The transverse-field Ising model on a tetrakis hexahedron, at Γ = 4

With Pauli matrices on 14 sites, H = C − Γ Σ Xᵢ and C = Σ J ZᵢZⱼ over 36 bonds:
J = 1 on 2–4, 2–7, 2–12, 4–6, 4–10, 6–7, 6–9, 7–14, 9–10, 9–14, 10–12, 12–14
J = −1 on the path 1–2–…–6, the path 10–11–…–14, 1–4, 1–6, 1–7, 2–13, 3–10, 3–12, 5–9, 5–10, 6–8, 7–8, 7–13, 8–9, 8–14, 9–11, 11–14
Bound the lowest energy E₀.

Bounds are rounded outwards (lower ones down, upper ones up), and the values g(b) are rounded down before they are summed. Errors come from the printed bounds.

C is least, −12, in 338 configurations, such as {4,7,9,12} down, which frustrates 1–4, 1–7, 3–4, 3–12, 4–5, 5–9, 7–8, 7–13, 8–9, 9–11, 11–12, 12–13. So −12 − 14×4 = −68 ≤ E₀ ≤ −56, the energy with every X = 1. Give each site half of its bonds' energy, of size at most ½Σ|J|. Xᵢ anticommutes with that, so E₀ ≥ −6×√(4² + 2²) − 8×√(4² + 3²) ≥ −66.833. That ignores frustration. Sharing out only 0.55C, and bounding the rest by C's minimum, E₀ ≥ −0.45×12 − 6×√(4² + 1.1²) − 8×√(4² + 1.65²) ≥ −64.907.

No off-diagonal element is positive, so E₀ ≥ min Hψ/ψ over configurations, for any ψ > 0 (Barta). Take ψ = r^(C/2) with r = 0.901. If flipping site i raises C by 2bᵢ, then Hψ/ψ = Σ g(bᵢ) with g(b) = −b/2 − 4×0.901ᵇ, which is at least −5.14 at b = 6, −4.637 at 4, −4.248 at 2, −4 at 0, −3.928 at −2, −4.07 at −4, −4.477 at −6. The worst configuration at each value of C:
C | configurations | down spins of the worst | Hψ/ψ
−12 | 338 | {4,7,9,12} | 4g(6) + 10g(0) ≥ −60.56
−8 | 1872 | {1,3,4,5,7,8,9} | g(6) + 2g(4) + 3g(2) + 6g(0) + 2g(−2) ≥ −59.014
−4 | 4620 | {1,3,4,5,7,8,9,11} | 2g(6) + g(4) + g(2) + 6g(0) + 3g(−2) + g(−4) ≥ −59.019
0 | 4160 | {2,4,7,9,12} | 3g(6) + 4g(0) + 6g(−2) + g(−6) ≥ −59.465
4 | 2910 | {1,3} | 4g(4) + 2g(0) + 4g(−2) + 4g(−4) ≥ −58.54
8 | 1440 | {1,2,3,5,6,8,11} | g(6) + g(4) + g(2) + 2g(0) + 5g(−2) + 3g(−4) + g(−6) ≥ −58.352
12 | 744 | {2,4,6,7,9,12} | 2g(6) + g(0) + 6g(−2) + 3g(−4) + 2g(−6) ≥ −59.012
16 | 192 | {2,4,6,7,9,10} | 2g(4) + 2g(0) + 2g(−2) + 6g(−4) + 2g(−6) ≥ −58.504
20 | 78 | {1,3,5,8} | 2g(4) + 2g(−2) + 8g(−4) + 2g(−6) ≥ −58.644
24 | 16 | {2,4,6,7,9,10,12} | g(6) + 3g(−2) + 6g(−4) + 4g(−6) ≥ −59.252
28 | 12 | {1,3,5,8,11} | g(4) + 9g(−4) + 4g(−6) ≥ −59.175
36 | 2 | {1,3,5,8,11,13} | 6g(−4) + 8g(−6) ≥ −60.236
So Barta's bound is E₀ ≥ −60.56.

The eigenvector certifies −57.86955 ≤ E₀ ≤ −57.86954. It has mean X ≈ 0.97, and weight ≈ 0.078 on the 338 minima of C. Optimized Barta and Rayleigh bounds, with sizes counted after symmetry, and errors from that upper end relative to the 1.86954 that it gains below −56:
  log ψ ∝ C (1 parameter): −60.530 (142%) and −57.845 (1.3%)
  a weight per bond (2 parameters): −60.316 (131%) and −57.845 (1.3%)
  + ZᵢZⱼ at distance 2 (5 parameters): −58.303 (23%) and −57.86865 (0.048%)
  + all ZᵢZⱼ (7 parameters): −58.062 (10%) and −57.86937 (<0.01%)
  + any function of each bᵢ (13 parameters): −57.916 (2.5%) and −57.86952 (<0.01%)
Minimizing ⟨H⟩ subject only to ⟨O†O⟩ ≥ 0 needs no enumeration. It gives −57.916 (2.5%; 23 moments) with O spanned by 1 and single Paulis, −57.916 (2.5%; 52 moments) with bond ZZ too and −57.8709 (0.073%; 354 moments, 2 s) with all bond strings.

The two simple lower bounds at other fields, each retuned, with wC shared out among the sites and the rest bounded by C's minimum:
Γ | w | anticommutation ≥ | r | Barta ≥ | E₀ ≤
0.25 | 0.05 | −15.35 | 0.61 | −14.56 | −13.69
1 | 0.15 | −25.24 | 0.762 | −22.79 | −20.02
3 | 0.4 | −51.68 | 0.8765 | −47.45 | −44.39
10 | 1 | −144.72 | 0.9544 | −142.24 | −140.82